Weighted cluster bounds for the attractive Hubbard model on the dimerized zigzag ladder at n = 1

Spin-½ electrons move on an infinite one-dimensional lattice with sites A and B in each cell. Each cell's bonds, with the far end's cell offset in brackets, are of three types:
  α (strong): A–B, with t = 1
  β (weak): B–A(1), with t = 0.7
  γ (second neighbours): A–A(1), B–B(1), with t = −0.2
Each site has four bonds.

  H = −Σ_bonds t T_ij + Σ_sites U d_i,

with T_ij = Σ_σ (c†_iσ c_jσ + h.c.), n_i = n_i↑ + n_i↓ and d_i = n_i↑ n_i↓. Here U = −8. There is n = 1 electron per site, and e is the ground-state energy per site. How well do clusters of 2 to 8 sites, and stars, bound e from below?

Bounds are rounded outwards (lower ones down, upper ones up), and levels are rounded down unless marked “about”. Unless stated otherwise, gaps and percentages come from the printed numbers.

Single bonds. Sharing each site's terms equally among its bonds writes H − μ Σ n_i, with μ = −4, as a sum of two-site operators h.
  α, 1 per cell: h = −T_12 − 2(d_1 + d_2) + (n_1 + n_2). With N = 0 to 4 electrons the lowest levels are 0, 0, 1 − √5 ≥ −1.2361, 0 and 0.
  β, 1 per cell: h = −0.7 T_12 − 2(d_1 + d_2) + (n_1 + n_2). The levels are 0, 0.3, 1 − 0.2√74 ≥ −0.7205, 0.3 and 0.
  γ, 2 per cell: h = 0.2 T_12 − 2(d_1 + d_2) + (n_1 + n_2). The levels are 0, 0.8, 1 − 0.2√29 ≥ −0.0771, 0.8 and 0.
A cell has ⟨Σ n_i⟩ = 2, so e ≥ [−1.2361 − 0.7205 + 2 × (−0.0771) − 4 × 2]/2 = −5.0554.

Stars. Give each site its own terms, with μ = −4, and half of each of its bonds. Its neighbours then enter through a single orbital 2, with hopping ½√(Σt²).
  Σt² = 1² + 0.7² + 2 × 0.2², so h = −√0.3925 T_12 − 8 d_1 + 4 n_1, with lowest levels 0, 2 − 0.05√1757 ≥ −0.0959, 2 − 0.1√557 ≥ −0.3601, 2 − 0.05√1757 ≥ −0.0959 and 0 for N = 0 to 4.
So e ≥ [2 × (−0.3601) − 4 × 2]/2 = −4.3601.

Upper bounds come from trial states. Uncorrelated sites, filled at random so as to minimize just the on-site terms, have energy −4. A BCS state (on-site pair amplitudes up to 0.30, densities that differ by up to 1.49 on equivalent sites) gives e ≤ −4.187881. Matrix-product states of bond dimension 16 and 40 give e ≤ −4.276814 and −4.276842. A gap is the distance from a lower bound to −4.276842, relative to the energy −4 + 4.276842 = 0.276842 gained over the uncorrelated sites.

Anderson's clusters. Averaging a ground state over the lattice's symmetries keeps its energy and gives equivalent terms equal means. All sites are equivalent. So if a cluster operator h has the same total coefficient, for each type of term, as one cell of H − μ Σ n_i, then 2e − 2μ = ⟨h⟩, which is at least the lowest level λ of h over all sectors of particle number and Sᶻ. Each bound has its own best μ, and a cluster's means refer to a mixture of the lowest states of h with the right density. The table gives the lower bound on e when each total is shared equally, and when the shares are optimized. Sites are named by position, so B1 is site B of cell 1.
row | sites | shape | bonds | largest sector | equal weights | optimized | gap | seconds
(a) | A0 B0 A1 | triangle | 1α 1β 1γ | 9 | −4.416806 | −4.355829 | 29% | <0.1
(b) | A0 B0 A1 B1 | two triangles | 2α 1β 2γ | 36 | −4.357331 | −4.301554 | 8.9% | <0.1
(c) | A0 B0 A1 B1 A2 | three triangles | 2α 2β 3γ | 100 | −4.345895 | −4.283328 | 2.3% | 0.3
(d) | A0 B0 A1 B1 A2 B2 | four triangles | 3α 2β 4γ | 400 | −4.312053 | −4.280088 | 1.2% | 0.5
(e) | A0 B0 A1 B1 A2 B2 A3 | five triangles | 3α 3β 5γ | 1225 | −4.322713 | −4.278391 | 0.56% | 3
(f) | A0 B0 A1 B1 A2 B2 A3 B3 | six triangles | 4α 3β 6γ | 4900 | −4.298664 | −4.277779 | 0.34% | 11
With equal weights (e) loses to some smaller cluster. Optimized, (c) with 5 sites beats every equal-weight row.

Number the sites as listed, from 1. Row (a) has bonds α 12, β 23, γ 13. Its optimized weights, at μ = −4.24, round to
  h = −T_12 − 0.7 T_23 + 0.4 T_13 − 5.3 d_1 − 10.89 d_2 + 0.19 d_3 + 2.81 n_1 + 5.64 n_2 + 0.03 n_3.
With 0, 1, 2, … electrons the lowest levels are about 0.00, −0.08, −0.235, −0.233, −0.229, 0.55, 0.96. The proved minimum gives e ≥ [−0.234611 − 4.24 × 2]/2 ≥ −4.357306. A separate certificate, not shown, has less rounded coefficients, and its own minimum over all particle numbers gives −4.355829.

Row (c) has bonds α 12 34, β 23 45, γ 13 24 35. Its optimized weights, at μ = −4.116, round to
  h = −0.194 T_12 − 0.806 T_34 − 0.439 T_23 − 0.261 T_45 + 0.125 T_13 + 0.166 T_24 + 0.109 T_35 − 0.125 d_1 − 2.953 d_2 − 7.265 d_3 − 5.672 d_4 + 0.015 d_5 + 0.082 n_1 + 1.518 n_2 + 3.72 n_3 + 2.907 n_4 + 0.005 n_5.
The levels are about 0.00, −0.02, −0.28, −0.28, −0.334, −0.335, −0.335, −0.22, −0.20, 0.41, 0.46. The proved minimum gives e ≥ [−0.335068 − 4.116 × 2]/2 = −4.283534. A separate certificate with less rounded coefficients gives −4.283328.

Row (d) has bonds α 12 34 56, β 23 45, γ 13 24 35 46. Its optimized weights, at μ = −4.049, round to
  h = −0.195(T_12 + T_56)/2 − 0.805 T_34 − 0.7(T_23 + T_45)/2 + 0.179(T_13 + T_46)/2 + 0.221(T_24 + T_35)/2 + 0.058(d_1 + d_6)/2 − 3.146(d_2 + d_5)/2 − 12.912(d_3 + d_4)/2 − 0.036(n_1 + n_6)/2 + 1.595(n_2 + n_5)/2 + 6.539(n_3 + n_4)/2.
The levels are about 0.00, −0.03, −0.35, −0.38, −0.417, −0.441, −0.462, −0.456, −0.445, −0.40, −0.38, 0.16, 0.20. The proved minimum gives e ≥ [−0.462178 − 4.049 × 2]/2 = −4.280089. A separate certificate with less rounded coefficients gives −4.280088.

Row (e) has bonds α 12 34 56, β 23 45 67, γ 13 24 35 46 57. In its certificate, at μ = −4.087, h is the sum over rows of the coefficient times the average of the operators.
operators | equal share | mean at equal shares (uncertified) | optimized coefficient, rounded
T_ij on α bonds, total −1:
  T_12 | 1/3 | 0.98 | −0.04
  T_34 | 1/3 | 0.96 | −0.603
  T_56 | 1/3 | 0.90 | −0.357
T_ij on β bonds, total −0.7:
  T_23 | 1/3 | 0.29 | −0.222
  T_45 | 1/3 | 0.30 | −0.373
  T_67 | 1/3 | 0.40 | −0.105
T_ij on γ bonds, total 0.4:
  T_13 | 1/5 | −0.06 | 0.058
  T_24 | 1/5 | −0.07 | 0.08
  T_35 | 1/5 | −0.08 | 0.114
  T_46 | 1/5 | −0.06 | 0.108
  T_57 | 1/5 | −0.09 | 0.04
d_i, total −16:
  d_1 | 1/7 | 0.41 | 0.016
  d_2 | 1/7 | 0.51 | −0.63
  d_3 | 1/7 | 0.47 | −4.443
  d_4 | 1/7 | 0.46 | −5.224
  d_5 | 1/7 | 0.51 | −3.519
  d_6 | 1/7 | 0.44 | −2.204
  d_7 | 1/7 | 0.45 | 0.004
n_i, total 8.174:
  n_1 | 1/7 | 0.89 | −0.004
  n_2 | 1/7 | 1.10 | 0.328
  n_3 | 1/7 | 1.02 | 2.262
  n_4 | 1/7 | 1.00 | 2.659
  n_5 | 1/7 | 1.10 | 1.799
  n_6 | 1/7 | 0.96 | 1.128
  n_7 | 1/7 | 0.92 | 0.002
The levels are about 0.00, −0.01, −0.25, −0.26, −0.371, −0.380, −0.383, −0.383, −0.383, −0.372, −0.357, −0.15, −0.13, 0.33, 0.35. The proved minimum gives e ≥ [−0.382875 − 4.087 × 2]/2 ≥ −4.278438. A separate certificate with less rounded coefficients gives −4.278391. Equal weights let ⟨n_5⟩ exceed ⟨n_1⟩ by 0.21, and the optimum brings both to about 1.00.

Reweighting (e) gains 0.044322, or 97% of its gap at equal weights. By the unrounded bounds of separate runs, reweighting only T_ij gives 2% of that gain, only n_i gives 2% and only d_i gives 1%. Reweighting all but T_ij gives 62%, all but n_i gives 4% and all but d_i gives 4%.

Result: −4.277779 ≤ e ≤ −4.276842, a gap of 0.34%. The lower bound comes from row (f), by a separate certificate that is not shown. The best mean-field energy found, −4.187881, is too high by 0.088961 to 0.089898.